Can H₇⁶⁺ as a piece of the body-centred cubic lattice hold together at any size?

Nuclei 1–7, each of charge 1, are fixed at (0,0,3), (0,2,1), (1,1,0), (1,1,2), (1,1,4), (2,0,1) and (2,2,3), in units of a/√3. An electron in ℝ³, at distances r₁, …, r₇ from them, has H = −½Δ − 1/r₁ − … − 1/r₇ in atomic units. Does its ground energy E(a), plus the nuclear repulsion, ever fall below hydrogen's −0.5? If the charges are multiplied by t, below which t* does some size fall under the scaled atom's −0.5t²?

Bounds are rounded outwards (lower ones down, upper ones up), with coefficients of −1/a² rounded up and sizes after "up to" rounded down. The gap comes from the printed bounds.

The point group D₂d makes the sites within {1,2,6,7} and {3,5} equivalent. The repulsion is u/a with u = 8/1 + 2/1.15 + 6/1.63 + 4/1.91 + 1/2.31, which with exact distances is between 15.9 and 16.0. So H₇⁶⁺ can be bound only where B = a(−0.5 − E) exceeds u.

Large a. For any vector field F, ‖∇ψ + Fψ‖² ≥ 0 shows that E is above the least value of W = potential + ½div F − ½F². Take F radial, of size Z(1 − r²/(0.5a)²), within 0.5a of each nucleus Z, and zero elsewhere. There the other charges Z′, at distances xa, attract by at most Φ/a + Gr/a², with Φ = Σ Z′/x and G = Σ Z′/(x(x − 0.5)). So W ≥ −Z²/2 − Φ/a − Gr/a² + (Z²r²/2 − 2Zr)/(0.5a)². Minimizing over r leaves −Z²/2 − Φ/a − (2 + 0.25G/Z)²/(0.5a²). Outside, W is harmonic, and it jumps up on leaving a sphere, so it is no lower. With exact distances and Φ and G rounded up, E is above the least of these:
site 1: Φ = 2/1 + 3/1.63 + 1/1.91 ≈ 4.36 and G = 2/(1×0.5) + 3/(1.63×1.13) + 1/(1.91×1.41) ≈ 6, giving −0.5 − 4.36/a − 24.5/a²;
site 3: Φ = 2/1 + 1/1.15 + 2/1.91 + 1/2.31 ≈ 4.35 and G = 2/(1×0.5) + 1/(1.15×0.655) + 2/(1.91×1.41) + 1/(2.31×1.81) ≈ 6.31, giving −0.5 − 4.35/a − 25.6/a²;
site 4: Φ = 4/1 + 2/1.15 ≈ 5.74 and G = 4/(1×0.5) + 2/(1.15×0.655) ≈ 10.65, giving −0.5 − 5.74/a − 43.5/a².

Small a. E rises with a (Lieb–Simon) from the united atom's −24.5, so B ≤ u up to a = 15.9/24 ≥ 0.66. Birman–Schwinger floors carry that on. They keep 3 shells of Sturmians a site, and overstate the attraction by giving all later shells the next one's strength, 1/4:
E(0.66) ≥ −7.79 covers a ≤ 15.9/7.29, so up to 2.1.
E(2.1) ≥ −3.55 covers a ≤ 15.9/3.05, so up to 5.2.
From 5.2 on, the large-a formula gives B ≤ 14.2 ≤ 15.9. So no size of this H₇⁶⁺ is bound. With 1 and 2 shells the steps only get to 2.1 and 3.9. It takes 2 steps with 3 shells (30 ms) and 2 steps with 4 shells (40 ms).

Charges times t, at size a/t, have t² times the energy and t³ times the repulsion, so t* = sup B/u. (Below it the cluster beats one atom and bare nuclei, though it may still break up in other ways.) The floors below use 14 shells, or where starred Neumann bracketing with a sphere around each nucleus. Between rows E rises, and a²E lies above its chord, being a minimum of functions linear in a. That gives a ceiling on B throughout the stretch from the row before. The last column, from Gaussians, is uncertified.
a | E ≥ | B ≤ | B ≤, throughout | B ≈
0.5 | −9.315 | 4.41 | 4.66 | 4.41
1 | −5.748 | 5.25 | 5.25 | 5.25
1.5 | −4.214 | 5.58 | 5.58 | 5.57
2 | −3.356 | 5.72 | 5.72 | 5.71
2.5 | −2.808 | 5.77 | 5.78 | 5.76
3 | −2.429 | 5.79 | 5.80 | 5.78
4 | −1.946 | 5.79 | 5.83 | 5.77
5 | −1.658 | 5.79 | 5.82 | 5.75
6 | −1.470 | 5.82 | 5.84 | 5.74
8 | −1.244 | 5.96 | 5.98 | 5.73
10 | −1.121 | 6.21 | 6.21 | 5.73
12 | −1.051 | 6.62 | 6.62 | 5.73
15 | −1.001 | 7.52 | 7.52 | 5.73
20 | −0.8843* | 7.69 | 7.80 | 5.73
25 | −0.7908* | 7.27 | 7.70 | 5.73
Beyond 25, the large-a formula gives B ≤ 7.48. At a = 3 a Sturmian trial function has E ≤ −2.422, so B reaches 5.76. The ceiling 7.8 comes from 15 ≤ a ≤ 20, where B is really about 5.73, so most of the slack there is in the floors. So 5.76/16 ≤ t* ≤ 7.8/15.9, or t* is in [0.360, 0.491], a gap of 36% of the lower end.